Partition function of an Ising spin glass on a small-world ring

Spins σ = ±1 on sites a to h have H = −ΣJσσ′ over 15 bonds.
J = 1: ah, cd, cf, ch, df, ef
J = −1: ab, ad, bc, bg, de, dg, eh, fg, gh
Bound ln Z at kT = 2.

Bounds are rounded outwards (lower ones down, upper ones up), and the gaps between them come from the printed numbers.

As a trial state, keep only the tree ab, bg, cd, ch, df, dg, eh. Correlations multiply along it, with t = tanh(1/2) = 0.4621, so the other bonds' J⟨σσ⟩ are: ad via bg, t³; ah via bgdc, −t⁵; bc via gd, −t³; cf via d, t²; de via ch, t³; ef via hcd, −t⁴; fg via d, t²; gh via dc, t³. Gibbs–Bogoliubov adds (2t² + 2t³ − t⁴ − t⁵)/T to 8 ln 2 + 7 ln cosh(1/2), so ln Z ≥ 6.664. Retuning the tree's correlations gives 6.888, with df moving most, to 0.82.

If a random tree contains each bond with probability ρ, then H is the mean of tree models with couplings J/ρ, and convexity bounds ln Z from above. With the three trees
ah, bg, cf, ch, de, dg, gh
ad, bc, cd, ch, df, eh, fg
ab, bc, bg, de, ef, eh, fg
equally likely, ln Z ≤ 8 ln 2 + 3 ln cosh(3/2) + 4 ln cosh(3/4) ≤ 9.145. Over all 2,064 spanning trees, ρ is the effective resistance: it runs from 49/129 on df to 47/86 on ab. That gives 8.985.

Any n sites can hold Σρ ≤ n − 1, and within that limit the best ρ evens out |J|/ρ. The densest part is the whole graph, with Σ|J| = 15 for seven tree bonds. So ln Z ≤ 8 ln 2 + 7 ln cosh(15/14) ≤ 8.970, whatever the signs.

Splitting Z by the relative signs of some spins merges them into one, which feels the sum of their fields. Each line bounds one branch's ln Z with its own best ρ, after any constant ΣJσσ′/T among the merged spins.
c = g: field −2b; 7 ln 2 + ln cosh(1) + 4 ln cosh(3/4) + ln cosh(1/2) ≤ 6.439
c = −g: field 2d + 2f + 2h; 7 ln 2 + 4 ln cosh(5/4) + ln cosh(1) + ln cosh(1/2) ≤ 7.949
c = g = e: field −2b − d + f − h; 6 ln 2 + ln cosh(1) + 4 ln cosh(7/8) ≤ 5.961
c = g = −e: field −2b + d − f + h; 6 ln 2 + ln cosh(1) + 4 ln cosh(7/8) ≤ 5.961
c = −g = e: field d + 3f + h; 6 ln 2 + ln cosh(3/2) + ln cosh(1) + 2 ln cosh(3/4) + ln cosh(1/2) ≤ 6.085
c = −g = −e: field 3d + f + 3h; 6 ln 2 + 2 ln cosh(3/2) + 2 ln cosh(1) + ln cosh(1/2) ≤ 6.858
c = g = e = a: field −3b − 2d + f; 5 ln 2 + ln cosh(3/2) + 2 ln cosh(1) ≤ 5.189
c = g = e = −a: field −b + f − 2h; 5 ln 2 + ln cosh(1) + 3 ln cosh(1/2) ≤ 4.260
c = g = −e = a: field −3b − f + 2h; 5 ln 2 + ln cosh(3/2) + ln cosh(1) + 2 ln cosh(1/2) ≤ 4.996
c = g = −e = −a: field −b + 2d − f; 5 ln 2 + 2 ln cosh(1) + ln cosh(1/2) ≤ 4.454
c = −g = e = a: field −b + 3f + 2h; 5 ln 2 + ln cosh(3/2) + ln cosh(1) + 2 ln cosh(1/2) ≤ 4.996
c = −g = e = −a: field b + 2d + 3f; 5 ln 2 + 2 ln cosh(3/2) + ln cosh(1/2) ≤ 5.297
c = −g = −e = a: field −b + 2d + f + 4h; 5 ln 2 + ln cosh(2) + 2 ln cosh(1) + ln cosh(1/2) ≤ 5.779
c = −g = −e = −a: field b + 4d + f + 2h; 5 ln 2 + ln cosh(2) + 2 ln cosh(1) + ln cosh(1/2) ≤ 5.779
The table sums Z over these branches and those of further splits, giving each its own retuned tree for the lower bound. The spins are picked greedily for the upper bound, in an untimed search. Gaps are relative to ln Z − 8 ln 2, which by enumeration is 1.681.
spins merged | ln Z ≥ | ln Z ≤ | gap | time
cg | 7.102 | 8.149 | 62% | 0.07 s
cge | 7.121 | 7.681 | 33% | 0.1 s
cgea | 7.212 | 7.299 | 5.2% | 0.09 s
cgead | 7.226 | 7.227 | 0.059% | 0.02 s

Of three rings of 3 bonds, def is frustrated; of 19 rings of 4 bonds, 12 are frustrated. Enumeration gives the levels −9 (×4), −7 (×12), −5 (×28), −3 (×36), … and ln Z = 7.226. Bethe's choice ρ = 1 gives 7.347, which the bounds already show to be too high. At other temperatures, without branching, ln Z is bounded as follows.
T | tree ≥ | exact | reweighted ≤
8 | 5.60 | 5.66 | 5.80
4 | 5.81 | 6.01 | 6.51
1 | 10.67 | 10.83 | 15.79
1/2 | 19.42 | 19.44 | 30.70